A few dressed operators in place of all of T1 and T2: 8 electrons in 6 orbitals of NCl at 1.36 Å

NCl, with its nuclei 1.36 Å apart along z. We keep 8 electrons in 6 localized ROHF/cc-pVDZ orbitals of the triplet, and freeze the other 16. Filled in the mean field: 1 = sp(N), 2 = σ(N–Cl), 3 = πx(N–Cl). Half filled: 4 = πx*(N–Cl), 5 = πy*(N–Cl). Empty: 6 = σ*(N–Cl).

H = Σ h_pq E_pq + ½ Σ (pq|rs)(E_pq E_rs − δ_qr E_ps), where E_pq = a_p†a_q + b_p†b_q, and a and b annihilate up and down electrons. Our bounds are for this finite model, defined by these rounded integrals, with h_pq = h_qp, (pq|rs) = (qp|rs) = (rs|pq) and all others zero. All energies are in millihartree.
h11 = −4177, h22 = −5109, h33 = −3531, h44 = −3784, h55 = −3816, h66 = −3435, h12 = −243, h16 = −83, h26 = −460, h34 = −513
(11|11) = 756, (11|22) = 492, (11|33) = 344, (11|44) = 571, (11|55) = 571, (11|66) = 483, (22|22) = 844, (22|33) = 519, (22|44) = 549, (22|55) = 549, (22|66) = 661, (33|33) = 502, (33|44) = 417, (33|55) = 392, (33|66) = 472, (44|44) = 566, (44|55) = 516, (44|66) = 508, (55|55) = 566, (55|66) = 508, (66|66) = 593
(12|12) = 11, (13|13) = 13, (14|14) = 88, (15|15) = 88, (16|16) = 37, (23|23) = 52, (24|24) = 34, (25|25) = 34, (26|26) = 139, (34|34) = 90, (35|35) = 9, (36|36) = 28, (45|45) = 25, (46|46) = 29, (56|56) = 29
(11|12) = 7, (11|16) = −63, (11|26) = 130, (11|34) = 136, (22|12) = 8, (22|16) = 54, (22|26) = 76, (22|34) = 74, (33|12) = −3, (33|16) = 39, (33|26) = −32, (33|34) = −31, (44|12) = 22, (44|16) = 6, (44|26) = 102, (44|34) = 98, (55|12) = 22, (55|16) = 6, (55|26) = 102, (55|34) = 84, (66|12) = 5, (66|16) = 32, (66|26) = 63, (66|34) = 45
(12|16) = 9, (12|26) = 23, (12|34) = 16, (13|14) = 32, (13|23) = 7, (13|24) = 14, (13|36) = 7, (13|46) = 9, (14|23) = 29, (14|24) = 32, (14|36) = 4, (14|46) = 23, (15|25) = 32, (15|56) = 23, (16|26) = −13, (16|34) = −12, (23|24) = 28, (23|36) = −19, (23|46) = 26, (24|36) = 10, (24|46) = 27, (25|56) = 27, (26|34) = 80, (35|45) = 7, (36|46) = 2

Can we bound the energy E of the lowest triplet to within 1.5 with a few well-chosen sums of cubic operators? The variational 2-RDM (two-electron reduced density matrix) lower bound, or bootstrap, is a semidefinite program. Its unknowns are the one- and two-body moments (expectation values), and it minimizes ⟨H⟩ under conditions that the true state meets. The moments that it finds, the minimizer, need not be those of any state. They can be taken real, and averaged over spin rotations and the changes of orbitals' signs that leave H unchanged. For an open shell, averaging over rotations makes the program smaller but the bound weaker. We start with the sum rules ⟨N⟩ = 8, ⟨E_pq N⟩ = 8⟨E_pq⟩ and ⟨S²⟩ = 2, and with ⟨O†O⟩ ≥ 0 for every O that removes two electrons (the P condition), adds two (Q) or moves one (G). The three-index conditions T1 and T2 are large, so we impose them only on a few chosen operators, such as eigenvectors of their matrices at the current minimizer. Each can give a separate inequality, or a row of a small matrix, which covers their combinations too. At each step we try further conditions, shortlist them by their results, and from that list keep the cheapest that meets the target, or else the cheapest that gains at least three quarters as much as the best.

For orbital 1, say, n1 = E11, m1 = 2 − n1, q1 = n1 − 1, S1 is its spin, and s1 and d1 project on single and double occupation. A configuration lists the number of electrons in each orbital. The upper bound comes from a truncated configuration-interaction (CI) trial state, here CI in the configurations 222110, 211211, 202112, 122111, 212111, 221210, 121211 and 022112, at −19636.39. Its main configurations, with their weights rounded down, are 222110 98.9%, 211211 0.35%, 202112 0.24%, 122111 0.15%, 212111 0.13%, 221210 0.08%. We build several such states with the help of full CI, which is affordable here, and pick one with a small error. Full CI also guides the search, by showing how much is left to gain. Numbers are computed in floating point unless they are called proved. Proved bounds are rounded outwards. Unproved energies and gains can be off by 1 in their last digit, as we round them so that they add up. Working uses the printed numbers, an expectation value given without working uses the unrounded moments, and a 0 may be a small number rounded.

Step 1. P, Q and G give −19640.77, which leaves a gap of 4.38. We show a few of the moments, rounded, in units of 10⁻⁴. We mostly pick ones that differ a lot from the trial state's, or that a test below depends on.
moment | meaning | trial state | minimizer
d6 | σ*(N–Cl) doubly occupied | 27 | 59
q5 | excess electrons in πy*(N–Cl) | 0 | 29
s5 | πy*(N–Cl) singly occupied | 10000 | 9971
m2n6 | holes in σ(N–Cl) times electrons in σ*(N–Cl) | 146 | 213
E62 | an electron from σ(N–Cl) to σ*(N–Cl) | −79 | −78
E52E65 | electrons from σ(N–Cl) to πy*(N–Cl) and from πy*(N–Cl) to σ*(N–Cl) | −342 | −615
E62E43 | electrons from σ(N–Cl) to σ*(N–Cl) and from πx(N–Cl) to πx*(N–Cl) | −837 | −955
Against the trial state, the minimizer changes the terms of H that move no electrons by +5.2. Among the others, it saves most on moving an electron from σ(N–Cl) to σ*(N–Cl) (−2.7), then two electrons from σ(N–Cl) and πx(N–Cl) to πx*(N–Cl) and σ*(N–Cl) (−1.9), then a pair from σ(N–Cl) to σ*(N–Cl) (−1.8).

Erdahl's T1 condition is ⟨O†O + OO†⟩ ≥ 0 for any sum O of products of three annihilators. The three-body terms cancel. T2 is like T1, but for products of a creator followed by two annihilators.
We count one eigenvector for each spin multiplet, and mark the quartets with a star. T1's lowest eigenvalues are −31, −14, −10, −8.4, −5.8, −3.3, −3.0, −2.2. T2's lowest eigenvalues are −44, −32, −32, −23, −21, −19, −19, −16, −15, −15. The lowest eigenvector of T2 begins 0.66 a6†b6a5 − 0.39 a2†a5b2 − 0.34 a6†a6b5 + 0.32 b6†b6b5 + 0.21 a2†b5a2. These terms carry 85% of its weight, and on their own give ⟨O†O + OO†⟩ = 445, so the small terms are what makes it negative.

To find the numbered tests, we scan thousands of simple three-index inequalities at the minimizer, and pick a few that it breaks, favouring short ones with a large estimated gain.

(1) This tests the amplitude for moving an electron from σ(N–Cl) to σ*(N–Cl) with the T2 operators u = E52a6, v = E56a2 and w = E56a6, writing (u,v) for ⟨u†v + vu†⟩.
(u,u) = ⟨½ m2 + ½ n6 + ½ m2q5 − ½ m2n6 − ½ q5n6 − 2 S2·S5⟩ = ½(124) + ½(160) + ½(21) − ½(213) − ½(30) − 2(6) = 19
(v,v) = ⟨½ m2 + ½ n6 + ½ m2q5 − ½ m2n6 − ½ q5n6 − 2 S5·S6⟩ = ½(124) + ½(160) + ½(21) − ½(213) − ½(30) − 2(0) = 31
(w,w) = ⟨½ + ½ q5 − ½ n6 + d6 − ½ q5n6⟩ = 5000 + ½(29) − ½(160) + 59 − ½(30) = 4978.5
(u,v) = ⟨−¼ m2 − ¼ n6 − ¼ m2q5 + ¼ m2n6 + ¼ q5n6 + S2·S5 − S2·S6 + S5·S6⟩ = −¼(124) − ¼(160) − ¼(21) + ¼(213) + ¼(30) + 6 − (−25) + 0 = 15.5
(u,w) = ⟨½ E62n6 + ½ E52E65⟩ = ½(2) + ½(−615) = −306.5
(v,w) = ⟨−½ E62 + ½ E62n6 − ½ E62q5 − ½ E52E65⟩ = −½(−78) + ½(2) − ½(−1) − ½(−615) = 348
For O = 8u − 7v + w, (O,O) = 64(19) + 49(31) + 4978.5 − 112(15.5) + 16(−306.5) − 14(348) = −3798.5, which is impossible. The trial state gives 5575. Mixing in 3798.5/9373.5 ≈ 41% of the trial state would repair it, so alone it can close at most that much of the gap.

T2′ extends T2 by letting each of its two squares add its own single annihilators, on any of the same orbitals, to O. Three sets in braces give the orbitals for each of O's three factors. Eigenvectors halfway to the trial state are taken at the mean of its moments and the minimizer's.
A condition's cost is its number of Lagrange multipliers: one for an equation or inequality, and r(r + 1)/2 for each spin block with r rows, which makes 2034 for P, Q and G. Its gain is the rise in the bound when we add it and solve again.
To search for good orbitals for a type of condition, we estimate the gains of many choices, solve with up to three of the most promising, and list the best. Other candidates may just take the orbitals of a numbered test. In all we solve with 12 conditions, and list 11.
condition | cost | gain
lowest T1 eigenvector | 1 | 0.63
(1) alone | 1 | 0.09
8 lowest T1 eigenvectors as separate inequalities | 8 | 0.91
8 lowest T2 eigenvectors as separate inequalities | 8 | 1.56
5 lowest T1 eigenvectors halfway to the trial state as one matrix | 15 | 0.95
8 lowest T1 eigenvectors as one matrix | 36 | 1.09
8 lowest T2 eigenvectors as one matrix | 36 | 1.62
8 lowest T2 eigenvectors halfway to the trial state as one matrix | 36 | 1.61
16 lowest T2 eigenvectors as one matrix | 121 | 1.82
T1 on {5,6}{1,2,6}{1,2,6} | 130 | 0.67
T2′ on the commutators [H, a_p] | 171 | 0.09
We keep the 8 lowest T2 eigenvectors as separate inequalities, and the gap falls to 2.82.

Step 2.
moment | meaning | trial state | minimizer
n6 | electrons in σ*(N–Cl) | 128 | 161
q4 | excess electrons in πx*(N–Cl) | 54 | 39
S5·S6 | spin correlation of πy*(N–Cl) and σ*(N–Cl) | −6 | −21
E63² | a pair from πx(N–Cl) to σ*(N–Cl) | 0 | −463
E52E65 | electrons from σ(N–Cl) to πy*(N–Cl) and from πy*(N–Cl) to σ*(N–Cl) | −342 | −515

T1's lowest eigenvalues are −14, −11, −5.7, −4.4, −3.3. T2's lowest eigenvalues are −20, −19, −16, −12, −10, −10, −10, −9.4, −8.6, −8.4. The lowest eigenvector of T2 begins 0.51 a6†b4a4 + 0.36 b4†b6b4 + 0.36 a4†b6a4 − 0.35 a6†b6a6 − 0.29 b2†b6b2. These terms carry 73% of its weight, and on their own give ⟨O†O + OO†⟩ = 55.

(2) This tests the amplitude for moving two electrons from σ(N–Cl) and πx*(N–Cl) to πx(N–Cl) and σ*(N–Cl) with the T2 operators u = E45a6, v = E35a2 and w = E36a5.
(u,u) = ⟨½ + ½ q4 − ½ q5 − ½ q4q5 − ½ q4n6 + ½ q5n6 − 2 S4·S5⟩ = 10
(v,v) = ⟨½ m2 + ½ m3 − ½ m2m3 − ½ m2q5 + ½ m3q5 − 2 S3·S5⟩ = 23
(w,w) = ⟨1 − ½ m3 − q5 − ½ n6 + ½ m3q5 + ½ m3n6 + ½ q5n6 − 2 S3·S6⟩ = 9904
(u,v) = ⟨−½ E62E34⟩ = −24
(u,w) = ⟨−½ E43 − ½ E53E45 − ½ E63E46⟩ = −146
(v,w) = ⟨½ E62 − ½ E63E32 + ½ E52E65⟩ = −287
For O = 19u + 17v + w, (O,O) = 361(10) + 289(23) + 9904 + 646(−24) + 38(−146) + 34(−287) = −10649, which is impossible. The trial state gives 4826. So alone it can close at most 10649/15475 ≈ 69% of the gap.

We solve with 11 conditions, and list 9.
condition | cost | gain
lowest T1 eigenvector | 1 | 0.21
(2) alone | 1 | 0.05
5 lowest T1 eigenvectors as separate inequalities | 5 | 0.25
8 lowest T2 eigenvectors as separate inequalities | 8 | 0.34
5 lowest T1 eigenvectors as one matrix | 15 | 0.28
8 lowest T2 eigenvectors as one matrix | 36 | 0.37
T2 on {3,4}†{5}{1,2,6} | 99 | 0.11
16 lowest T2 eigenvectors as one matrix | 108 | 0.53
8 lowest T2 eigenvectors in one matrix with those kept | 136 | 0.55
We keep the 16 lowest T2 eigenvectors as one matrix, and the gap falls to 2.29.

Step 3.
moment | meaning | trial state | minimizer
m1 | holes in sp(N) | 30 | 49
n6 | electrons in σ*(N–Cl) | 128 | 147
q5 | excess electrons in πy*(N–Cl) | 0 | 6
E63² | a pair from πx(N–Cl) to σ*(N–Cl) | 0 | −363
E21q5 | an electron from sp(N) to σ(N–Cl), times excess electrons in πy*(N–Cl) | 0 | 9

T1's lowest eigenvalues are −5.0, −4.0, −2.3, −0.1. T2's lowest eigenvalues are −10, −9.2, −6.2, −5.8, −4.8, −4.8, −4.4, −4.3, −4.2, −3.8. The lowest eigenvector of T2 begins 0.39 a2†b6a2 + 0.35 b1†b6b2 − 0.32 a2†b5a5 − 0.31 a5†b6a5 − 0.31 b5†b6b5. These terms carry 57% of its weight, and on their own give ⟨O†O + OO†⟩ = 66.

(3) This tests the amplitude for moving an electron from sp(N) to σ(N–Cl) with the T2′ operators u = E25a5, v = E15a5 and w = q5a6.
(u,u) = ⟨½ − ½ q5 − ½ s5 + ½ m2q5⟩ = 5000 − ½(6) − ½(9993) + ½(−5) = −2, which is already impossible
(v,v) = ⟨½ − ½ q5 − ½ s5 + ½ m1q5⟩ = 5000 − ½(6) − ½(9993) + ½(12) = 6.5
(w,w) = ⟨1 − s5⟩ = 10000 − 9993 = 7
(u,v) = ⟨−½ E21q5⟩ = −½(9) = −4.5
(u,w) = ⟨−E25E65⟩ = −4
(v,w) = ⟨−E15E65⟩ = 3
For O = 3u + v + w, (O,O) = 9(−2) + 6.5 + 7 + 6(−4.5) + 6(−4) + 2(3) = −49.5, which is impossible. The trial state gives 0.

condition | cost | gain
lowest T1 eigenvector | 1 | 0.05
4 lowest T1 eigenvectors as separate inequalities | 4 | 0.08
(3) with any coefficients | 6 | 0.02
8 lowest T2 eigenvectors as separate inequalities | 8 | 0.25
4 lowest T1 eigenvectors as one matrix | 10 | 0.09
8 lowest T2 eigenvectors as one matrix | 36 | 0.35
T1 on {5}{1,2,6}{1,2,5,6} | 84 | 0.04
16 lowest T2 eigenvectors as one matrix | 108 | 0.43
8 lowest T2 eigenvectors in one matrix with those kept | 468 | 0.55
We keep the 16 lowest T2 eigenvectors as one matrix, and the gap falls to 1.86.

Step 4.
moment | meaning | trial state | minimizer
m1 | holes in sp(N) | 30 | 49
n6 | electrons in σ*(N–Cl) | 128 | 149
s5 | πy*(N–Cl) singly occupied | 10000 | 9988
E21 | an electron from sp(N) to σ(N–Cl) | 3 | 23
E63² | a pair from πx(N–Cl) to σ*(N–Cl) | 0 | −376
Against the trial state, the minimizer changes the terms of H that move no electrons by +1.73. Among the others, it saves most on moving a pair from πx(N–Cl) to σ*(N–Cl) (−1.05), then an electron from sp(N) to σ(N–Cl) (−0.78), then a pair from σ(N–Cl) to σ*(N–Cl) (−0.65).

T1's lowest eigenvalues are −5.2, −4.0, −1.8, −1.5, −0.1. T2's lowest eigenvalues are −7.3, −6.9, −6.6, −6.3, −5.3, −4.5, −4.3, −4.0, −3.3, −3.2. The lowest eigenvector of T2 begins 0.39 a1†a6b2 + 0.36 b1†b6b2 + 0.31 a2†b6a2 + 0.29 a6†b6a6 − 0.28 a5†b6a5 − 0.28 b5†b6b5. These terms carry 62% of its weight, and on their own give ⟨O†O + OO†⟩ = 15.

We solve with 9 conditions, and list 8.
condition | cost | gain
5 lowest T1 eigenvectors as separate inequalities | 5 | 0.06
3 lowest T1 eigenvectors halfway to the trial state as one matrix | 6 | 0.05
8 lowest T2 eigenvectors as separate inequalities | 8 | 0.12
5 lowest T1 eigenvectors as one matrix | 15 | 0.06
8 lowest T2 eigenvectors as one matrix | 36 | 0.13
T2 on {3,4}†{5}{1,6} | 46 | 0.01
16 lowest T2 eigenvectors as one matrix | 136 | 0.17
8 lowest T2 eigenvectors in one matrix with those kept | 1000 | 0.34
We keep the 8 lowest T2 eigenvectors in one matrix with those kept, and the gap falls to 1.52.

Step 5.
moment | meaning | trial state | minimizer
m1 | holes in sp(N) | 30 | 42
n6 | electrons in σ*(N–Cl) | 128 | 146
q5n6 | excess electrons in πy*(N–Cl) times electrons in σ*(N–Cl) | 0 | 11
E63² | a pair from πx(N–Cl) to σ*(N–Cl) | 0 | −299
E65² | a pair from πy*(N–Cl) to σ*(N–Cl) | 0 | −2

T1's lowest eigenvalues are −1.5, −1.0. T2's lowest eigenvalues are −2.9, −2.7, −2.2, −1.9, −1.7, −1.5, −1.5*, −1.4, −1.2, −1.1. The lowest eigenvector of T2 begins 0.48 a2†b6a1 − 0.40 b2†b6b2 − 0.37 a2†a6b2 + 0.34 b2†b6b1 + 0.32 a1†b6a1. These terms carry 75% of its weight, and on their own give ⟨O†O + OO†⟩ = 90.

(4) This tests the amplitude for moving a pair from πy*(N–Cl) to σ*(N–Cl) with the T2′ operators u = E65a5 and v = q5a6.
(u,u) = ⟨½ + ½ q5 − ½ s5 − ½ q5n6⟩ = 5000 + ½(3) − ½(9996) − ½(11) = −2, which is already impossible
(v,v) = ⟨1 − s5⟩ = 10000 − 9996 = 4
(u,v) = ⟨−E65²⟩ = 2
For O = 3u − v, (O,O) = 9(−2) + 4 − 6(2) = −26, which is impossible. The trial state gives 0.

condition | cost | gain
(4) alone | 1 | 0.00
2 lowest T1 eigenvectors as separate inequalities | 2 | 0.00
2 lowest T1 eigenvectors as one matrix | 3 | 0.00
2 lowest T1 eigenvectors halfway to the trial state as one matrix | 3 | 0.00
T2 on {1,6}†{5}{5} | 3 | 0.00
8 lowest T2 eigenvectors as separate inequalities | 8 | 0.07
16 lowest T2 eigenvectors as separate inequalities | 16 | 0.07
8 lowest T2 eigenvectors as one matrix | 29 | 0.09
8 lowest T2 eigenvectors in one matrix with those kept | 1341 | 0.16
We keep the 8 lowest T2 eigenvectors as separate inequalities, and the gap falls to 1.45.

These five additions cost 1232, and meet the target. Leaving out each addition in turn would lose 0.00, 0.00, 0.00, 0.39 and 0.07. So step 2's addition, the costliest that the target can spare, could now be dropped, which would save 108 and leave a gap of 1.45. For comparison, P, Q and G would leave 2.82 with all of T1 at a cost of 2695, or 1.05 with all of T2′ at a cost of 30201.

For the member of the multiplet with Sz = S, which S₊ annihilates, instead of the average over rotations, P, Q and G alone would cost 5772 and leave an energy gap of 1.24.

For the conditions that we kept, the Lagrange multipliers write H as a constant plus terms with nonnegative expectation values (a sum-of-squares certificate, too long to print). Rounding them and the trial state, checking in exact arithmetic and rounding the result outwards proves −19637.84 ≤ E ≤ −19636.38.
Evaluating the certificate in the trial state shows where the remaining gap is, rounded so as to add up: 0.28 in Q, 0.35 in G, 0.72 in step 4's addition and 0.10 in step 5's addition. The other conditions have under 0.01 each. Full CI gives −19637.40, so 1.01 of the gap is the trial state's own error.